Ising model on the compressed body-centred tetragonal lattice, with J₁, J₂, J₃, J₄ and J₆

The infinite compressed body-centred tetragonal lattice consists of the integer points (x, y, z) with all three coordinates even or all odd, with metric R² = 2x² + 2y² + z². Each site has a spin σ = ±1, and H = Σ J σᵢσⱼ, counting each pair once, with couplings labelled by symmetry class.

class | R² | example | pairs per site
1 | 4 | (0,0,0) to (0,0,2) | 1
2 | 5 | (0,0,0) to (1,1,1) | 4
3 | 8 | (0,0,0) to (2,0,0) | 2
4 | 12 | (0,0,0) to (2,0,2) | 4
6 | 16 | (0,0,0) to (2,2,0), Δz = 0 | 2

Bound the ground-state energy per site, E₀, for (J₁, J₂, J₃, J₄, J₆) = (6, 5, 1, 1, −1), (8, 7, 3, 3, 1), (−12, 5, 6, 1, 3), (3, −2, 1, −1, 1) and (4, 3, −1, 1, −1).

With spatial averages C = ⟨σᵢσⱼ⟩, the energy per site is E = J₁C₁ + 4J₂C₂ + 2J₃C₃ + 4J₄C₄ + 2J₆C₆. An inequality that holds in every state of a small cluster can be averaged over all the cluster's symmetry images. That makes it a linear constraint on these moments in any configuration, periodic or not. Below, a, b, c, … are the values on a cluster's sites, in order, and brackets give the classes of their pairs. Each step adds a constraint that the last optimum violates, and minimizes E again. The steps were picked from a wider search, with the final certificate known.

For (6, 5, 1, 1, −1), E = 6C₁ + 20C₂ + 2C₃ + 4C₄ − 2C₆. Term by term, E ≥ −34 at the moments (C₁, C₂, C₃, C₄, C₆) = (−1, −1, −1, −1, 1).
On the triangle a (0,0,0), b (1,1,1), c (0,0,2) [ac in class 1; ab, bc in 2], ⟨(a+b+c)²⟩ = 3 + 2C₁ + 4C₂ ≥ 1, as the sum is odd, so L₁ = 1 + C₁ + 2C₂ ≥ 0. It was −2 at the last optimum; now linear programming gives E ≥ −22 at (1, −1, −1, −1, 1).
On the triangle a (0,0,0), b (1,1,1), c (2,0,2) [ab, bc in 2; ac in 4], (a+b+c)² ≥ 1 gives L₂ = 1 + 2C₂ + C₄ ≥ 0. It was −2; now E ≥ −14 at (−1, 0, −1, −1, 1).
On (0,0,0), (2,0,0), (0,0,2) [ac in 1; ab in 3; bc in 4], (a+b+c)² ≥ 1 gives L₃ = 1 + C₁ + C₃ + C₄ ≥ 0. It was −2, but (0, −1/2, −1, 0, 1) still reaches −14.
On (0,0,0), (2,0,0), (1,1,1) [ac, bc in 2; ab in 3], (a+b+c)² ≥ 1 gives L₄ = 1 + 2C₂ + C₃ ≥ 0. It was −1; now E ≥ −38/3 at (−1/3, −1/3, −1/3, −1/3, 1).
On a (0,0,0), b (2,0,0), c (1,−1,1), d (1,1,1), e (0,0,2) [ae in 1; ac, ad, bc, bd, ce, de in 2; ab, cd in 3; be in 4], ⟨(a+b+c+d+e)²⟩ = 5 + 2C₁ + 12C₂ + 4C₃ + 2C₄ ≥ 1, so L₅ = 2 + C₁ + 6C₂ + 2C₃ + C₄ ≥ 0. It was −4/3; now E ≥ −58/5 at (−3/5, −1/5, 1/5, −3/5, 1).
On a (0,0,0), b (2,0,0), c (1,1,1), d (0,0,2), e (2,0,2) [ad, be in 1; ac, bc, cd, ce in 2; ab, de in 3; ae, bd in 4], ⟨(a+b+c+d+e)²⟩ = 5 + 4C₁ + 8C₂ + 4C₃ + 4C₄ ≥ 1, so L₆ = 1 + C₁ + 2C₂ + C₃ + C₄ ≥ 0. It was −2/5; now E ≥ −34/3 at (−1/3, −1/3, 1/3, −1/3, 1).
The certificate is E + 34/3 = (14/3)L₁ + (8/3)L₂ + (2/3)L₅ + (2/3)L₆ + 2(1 − C₆), in which no term is negative. From above, a search of periodic cells suggests σ = −1 only where 3x + 3y + 2z ≡ 0, 2, 6 mod 12 (6-site cell). Per cell 4 of 6, 16 of 24, 4 of 12, 16 of 24 and 0 of 12 pairs are antiparallel, which matches the optimum, so E₀ = −34/3.
Relative to the ordering energy (a uniformly random configuration’s energy minus this one’s), 34/3, the gap went 200%, 94%, 24%, 24%, 12%, 2.4%, 0, and dropping one constraint reopens it to 41% (L₁), 24% (L₂), 5.9% (L₅) or 2.4% (L₆). For general couplings the multipliers are (2J₁ + 2J₂ − 4J₃ − 4J₄)/3 on L₁, (2J₂ + 8J₄ − J₁ − 4J₃)/3 on L₂, (2J₂ + 2J₃ − J₁ − 4J₄)/3 on L₅, (2J₁ − 4J₂ + 2J₃ + 8J₄)/3 on L₆ and −2J₆ on (1 − C₆). Varying J₃ alone, the proof holds for 0 ≤ J₃ ≤ 3. Below 0 the structure is beaten by σ = −1 only where z ≡ 0, 1 mod 4 (4-site cell), with moments (−1, 0, 1, −1, 1). Above 3 it is beaten by σ = −1 only where x + y + z ≡ 0, 1 mod 4 (4-site cell), with moments (−1, 0, −1, 1, 1).

For (8, 7, 3, 3, 1), E = 8C₁ + 28C₂ + 6C₃ + 12C₄ + 2C₆. With L₁ to L₆, E ≥ −16 at (−1, 0, 1, −1, −1).
On (2,0,0), (0,2,0), (0,0,2) [ac, bc in 4; ab in 6], (a+b+c)² ≥ 1 gives L₇ = 1 + 2C₄ + C₆ ≥ 0. It was −2; now E ≥ −44/3 at (−1/3, −1/3, 1/3, −1/3, −1/3).
On a (0,0,0), b (2,2,0), c (1,1,1), d (2,0,2), e (0,2,2) [ac, bc, cd, ce in 2; ad, ae, bd, be in 4; ab, de in 6], ⟨(a+b+c+d+e)²⟩ = 5 + 8C₂ + 8C₄ + 4C₆ ≥ 1, so L₈ = 1 + 2C₂ + 2C₄ + C₆ ≥ 0. It was −2/3; now E ≥ −40/3 at (−1/3, −1/3, 1/3, −1/3, 1/3).
The certificate is E + 40/3 = (8/3)L₁ + (8/3)L₂ + (2/3)L₅ + (14/3)L₆ + 2L₈. Take σ = −1 only where x − y − 4z ≡ 0, 2, 4 mod 12 (6-site cell). Per cell 4 of 6, 16 of 24, 4 of 12, 16 of 24 and 4 of 12 pairs are antiparallel, which matches the optimum, so E₀ = −40/3.
Relative to the ordering energy, 40/3, the gap went 20%, 10%, 0, and dropping one constraint reopens it to 20% (L₁), 8.0% (L₂), 5.0% (L₅), 14% (L₆) or 10% (L₈). As C₂ = −1/3 + (1/6)L₁ + (1/6)L₂ + (1/6)L₅ − (1/3)L₆, any configuration within ε of E₀ has −1/3 − (1/14)ε ≤ C₂ ≤ −1/3 + (1/4)ε.

For (−12, 5, 6, 1, 3), E = −12C₁ + 20C₂ + 12C₃ + 4C₄ + 6C₆. With L₁ to L₈, E ≥ −30 at (1, 0, −1, 0, −1).
On (0,0,0), (2,0,0), (0,2,0) [ab, ac in 3; bc in 6], (a+b+c)² ≥ 1 gives L₉ = 1 + 2C₃ + C₆ ≥ 0. It was −2; now E ≥ −26 at (1, −1/2, 0, 1/2, −1).
On the sites of L₃, (a+b−c)² ≥ 1 gives L₁₀ = 1 − C₁ + C₃ − C₄ ≥ 0. It was −1/2; now E ≥ −22 at (1, −1, 1, 1, −1).
The certificate is E + 22 = 4L₄ + 6L₈ + 8L₁₀ + 4(1 − C₁). Take σ = −1 only where x − y ≡ 0 mod 4 (2-site cell). Per cell 0 of 2, 4 of 8, 4 of 4, 8 of 8 and 0 of 4 pairs are antiparallel, and the moments are (1, 0, −1, −1, 1), so E₀ = −22.
Relative to the ordering energy, 22, the gap went 36%, 18%, 0, and dropping one constraint reopens it to 27% (L₈) or 18% (L₁₀). Dropping just L₄ costs nothing. The simpler choice of σ = +1 everywhere has moments (1, 1, 1, 1, 1), so the certificate's nonzero terms are L₄ = 4 and L₈ = 6, and it lies 4·4 + 6·6 = 52 above the lower bound.

For (3, −2, 1, −1, 1), E = 3C₁ − 8C₂ + 2C₃ − 4C₄ + 2C₆. With L₁ to L₁₀, E ≥ −17 at (−1, 1, 0, 1, −1).
On the sites of L₁, (a−b+c)² ≥ 1 gives L₁₁ = 1 + C₁ − 2C₂ ≥ 0. It was −2; now E ≥ −10 at (0, 1/2, 0, 1, −1).
On the sites of L₇, (a+b−c)² ≥ 1 gives L₁₂ = 1 − 2C₄ + C₆ ≥ 0. It was −2; now E ≥ −7 at (−1, 0, −1, 1, 1).
The certificate is E + 7 = (1/2)L₉ + L₁₀ + 4L₁₁ + (3/2)L₁₂. Take σ = −1 only where x + y + z ≡ 0, 1 mod 4 (4-site cell). Per cell 4 of 4, 8 of 16, 8 of 8, 0 of 16 and 0 of 8 pairs are antiparallel, which matches the optimum, so E₀ = −7.
Relative to the ordering energy, 7, the gap went 143%, 43%, 0, and dropping one constraint reopens it to 14% (L₉), 29% (L₁₀), 114% (L₁₁) or 43% (L₁₂). For general couplings the multipliers are (J₁ + 2J₂ + 2J₃)/2 on L₉, −J₁ − 2J₂ on L₁₀, −2J₂ on L₁₁, (4J₆ − J₁ − 2J₂ − 2J₃)/2 on L₁₂ and 2J₁ + 4J₂ + 2J₃ − 4J₄ − 4J₆ on (1 − C₄). Varying J₂ alone, the proof holds for −2 ≤ J₂ ≤ −3/2.

For (4, 3, −1, 1, −1), E = 4C₁ + 12C₂ − 2C₃ + 4C₄ − 2C₆. With L₁ to L₁₂, E ≥ −12 at (−1, 0, 1, −1, 1).
The certificate is E + 12 = 4L₁ + 2L₂ + 2(1 − C₃) + 2(1 + C₄) + 2(1 − C₆). Take σ = −1 only where z ≡ 0, 1 mod 4 (4-site cell). Per cell 4 of 4, 8 of 16, 0 of 8, 16 of 16 and 0 of 8 pairs are antiparallel, which matches the optimum, so E₀ = −12.
Relative to the ordering energy, 12, dropping one constraint reopens the gap to 17% (L₁). Dropping just L₂ costs nothing. The simpler choice of σ = −1 only where x ≡ 0 mod 2 (2-site cell) has moments (1, −1, 1, 1, 1), so the certificate's nonzero term is 1 + C₄ = 2, and it lies 2·2 = 4 above the lower bound.

The searches whose results were kept took 1 s.